A one-dimensional cluster ABC with contact forces

The real line holds one particle A of mass 1, one particle B of mass 2 and one particle C of mass 2. H = Σpᵢ²/2mᵢ + Σgᵢⱼδ(xᵢ − xⱼ) over three pairs (ħ = 1), where g(AB) = 0, g(AC) = −1 and g(BC) = −1. Is ABC stable, and where is the bottom E of its spectrum?

Decimal bounds, including those on the margin of stability, are rounded outwards (lower ones down, upper ones up). Percentages come from the printed bounds.

A pair of reduced mass μ has the cusp exp(−κ|x|), with κ = −μg: κ(AB) = 0 × 2/3 = 0, κ(AC) = 1 × 2/3 = 2/3 and κ(BC) = 1 × 1 = 1. So AC is bound at −½ × 2/3 × 1 = −1/3 and BC is bound at −½ × 1 × 1 = −1/2.

Hall–Post: the internal kinetic energy is the sum of the pairs' relative ones with weights (mᵢ + mⱼ)/5, and each weight divides that pair's energy. That gives E ≥ −(1/3)/(3/5) − (1/2)/(4/5) = −85/72 ≥ −1.1806.

Barta: E is at least the least Hψ/ψ of any positive ψ. The product ψ of the three cusps cancels every δ, and decays in each gap at the rate a = Σκ of the pairs spanning it. With vᵢ = −∂ᵢ ln ψ/mᵢ, the three orderings up to reflection have
ordering | a | v | Hψ/ψ = −Σ½mv² | probability
ABC | 2/3, 5/3 | −2/3, −1/2, 5/6 | −2/9 − 1/4 − 25/36 = −7/6 | 3/10
ACB | 2/3, 1 | −2/3, −1/6, 1/2 | −2/9 − 1/36 − 1/4 = −1/2 | 1/2
BAC | 1, 5/3 | −1/2, −2/3, 5/6 | −1/4 − 2/9 − 25/36 = −7/6 | 1/5
The least value, in ABC and BAC, proves E ≥ −7/6 ≥ −1.1667. The probabilities go as 1/Πa, and averaging gives E ≤ −5/6 ≤ −0.8333.

The v need not be a gradient. Squaring ∂ᵢ + mᵢvᵢ proves E ≥ −max Σ½mv² whenever the separation speeds of two neighbours, before and after their exchange, add up to at least −2g: 0 for AB, 2 for AC and 2 for BC. The optimum rounds to this, with v reversed and negated in mirror images.
ordering | v | Σ½mv²
ABC | −0.58, −0.42, 0.72 | 0.863
ACB | −0.9, −0.21, 0.65 | 0.8716
BAC | −0.43, −0.59, 0.72 | 0.87735
In ACB, for instance, AC has 0.69 + 1.31 = 2 with CAB and CB has 0.86 + 1.14 = 2 with ABC. Hence E ≥ −0.87735.

For an upper bound, let the rate in a gap depend freely on the two groups that it separates: a = 0.75 for A–BC, 1.1 for B–AC and 1.6 for C–AB.
ordering | probability | v | Σ½mv² | contacts Σga
ABC | 0.3188 | −0.75, −0.425, 0.8 | 1.102 | −1.6
ACB | 0.4638 | −0.75, −0.175, 0.55 | 0.6144 | −0.75 − 1.1 = −1.85
BAC | 0.2174 | −0.55, −0.5, 0.8 | 1.068 | −1.6
The unrounded entries give E ≤ −0.8476, and sums of 3, 8 and 24 such functions give −0.8515, −0.8549 and −0.8556 (0.44 s).

Against E ≤ −0.8556, relative gaps are 38% for Hall–Post, 36% for Barta and 1.7% for the unrounded v, whose bound is −0.8699 (7 ms). Uncertified, the optimum's multipliers (and the trial state) give probability 0.395 (0.435) to ACB, 0.358 (0.339) to ABC and 0.247 (0.226) to BAC, while ⟨δ⟩ is 0.42 (0.46) for AB, 0.71 (0.69) for AC and 1.03 (1.02) for BC.

Thresholds are −1/2 for A + BC, −1/3 for B + AC and 0 for C + AB. So ABC is stable, by at least 0.3556 and at most 0.3699, against A + BC.